12 + 6 unequal charges on the sphere S² with the logarithmic repulsion −ln r

18 classical particles lie on the unit sphere in ℝ³: 12 of kind A with charge q = 1 and 6 of kind B with charge q = 4. A pair at chord distance r has the energy qq′ times −ln r. Enclose the lowest total energy E₀.

Bounds are rounded outwards (lower ones down, upper ones up). Unless stated otherwise, gaps come from the printed bounds.

With t = x·y = 1 − r²/2, two unit charges have f(t) = −½ ln(2 − 2t). The zonal polynomials of S² are P₁ = t, P₂ = (3t² − 1)/2, P₃ = (5t³ − 3t)/2, P₄ = (35t⁴ − 30t² + 3)/8, … By the addition theorem, Σ_ij z_i z_j P_k(t_ij) ≥ 0 for any weights z.

First take z = q. Then any h = Σ c_k P_k ≤ f with c₁, c₂, … ≥ 0 gives E₀ ≥ [1296c₀ − 108h(1)]/2, as Σq = 36 and Σq² = 108. That is the Delsarte–Yudin problem for M = 12 equal particles. If their low multipoles vanished, a particle's partners would have Σ t^j = M⟨t^j⟩ − 1, with the uniform average ⟨t^j⟩, that is −1, 3, −1, 1.4, −1, … The best h of degree m touches f at the nodes t of their Gauss or Radau rule, with weights w, and proves 54 Σ w f. The table uses the unrounded t and w.
m | t (w) | f(t) | lower bound
1 | −1/11 (11) | −0.3901 | −231.8
2 | −1 (2.67), 1/5 (8.33) | −0.6931, −0.2350 | −205.6
3 | −0.640 (5.14), 0.390 (5.86) | −0.5940, −0.09911 | −196.15
4 | −1 (1), −0.447 (5), 0.447 (5) | −0.6931, −0.5314, −0.05018 | −194.46

A single h touches f at the same t for all pairs, whatever their charges. Instead give pairs of the kinds a and b their own h_ab = c_ab + Σ G_k[a, b] P_k ≤ f. If the matrices G_k are positive semidefinite, each multipole term T_k = ½ Σ_ij q_i q_j G_k[a_i, a_j] P_k(t_ij) is nonnegative, and E is a constant plus Σ_pairs qq′(f − h_ab) + Σ T_k. A certificate of degree 4, checked in interval arithmetic, is
h_AA = −0.23035 + 0.6747 P₁ + 0.3015 P₂ + 0.1567 P₃ + 0.0671 P₄
h_AB = −0.23715 + 0.6316 P₁ + 0.2446 P₂ + 0.0938 P₃ + 0.0248 P₄
h_BB = −0.25199 + 0.5913 P₁ + 0.1985 P₂ + 0.0577 P₃ + 0.0092 P₄
The G_k pass an exact positivity test, with determinants 3.2×10⁻⁵, 1.9×10⁻⁵, 0.00024, 2.3×10⁻⁶. The constant is qq′c_ab for each pair, less ½q² Σ_k G_k[a, a] for each particle:
E₀ ≥ 66 × (−0.23035) + 288 × (−0.23715) + 240 × (−0.25199) − 6 × 1.2 − 48 × 0.8567 = −192.3015.

Semidefinite programs give the best certificates. The middle columns are the dual optimum's nearest shell with at least 0.05 partners, as t (partners), and are uncertified.
degree | A around A | A around B | B around B | lower bound | seconds
1 | 0.03 (11) | −0.061 (12) | −0.16 (5) | −231.2 | 0.08
2 | 0.372 (9.28) | 0.241 (8.49) | 0.089 (4.03) | −204.7 | 0.1
4 | 0.716 (5.31) | 0.487 (4.75) | 0.244 (3.1) | −192.27 | 0.2
5 | 0.777 (3.89) | 0.504 (4.91) | 0.229 (3.07) | −191.478 | 0.2
7 | 0.8 (2.83) | 0.554 (4.54) | 0.248 (2.63) | −190.865 | 0.3
12 | 0.807 (2.49) | 0.567 (4.4) | 0.262 (2.36) | −190.7260 | 0.5
20 | 0.807 (2.51) | 0.567 (4.37) | 0.262 (2.38) | −190.7259 | 0.9

The best of 800 numerical descents (point group D3d) has its nearest pairs in these ranges (up to four in a row).
pairs | t (partners) | energy of all such pairs
A around A | 0.81 to 0.79 (2), 0.33 (2), 0.1 (1), −0.1 (1) | −18.0918
A around B | 0.6 to 0.55 (5), 0.06 (1), −0.06 (1), −0.55 to −0.6 (5) | −75.6897
B around B | 0.24 (2), −0.24 (2), −1 (1) | −96.9006
So −190.7259 ≤ E₀ ≤ −190.6821. Relative to the correlation energy (the 75.95 saved over random positions), the gap is 5.0% with a single h of degree 4, and with matrices 53% at degree 1, 18% at 2, 2.1% at 4, 1.0% at 5, 0.24% at 7, 0.058% at 12 and 0.058% at 20.

From unrounded values, the last gap comes from f − h on AB pairs (35%), T₆ (17%), T₄ (11%), f − h on BB pairs (10%) and other terms, each no larger (27% in all). In the degree-20 certificate, the top eigenvectors of G₁, G₂, …, times the charges, weight a B 3.66, 3.02, 2.14, 1.14, 0.13, −0.75, −1.37 times as much as an A, against the charge ratio 4.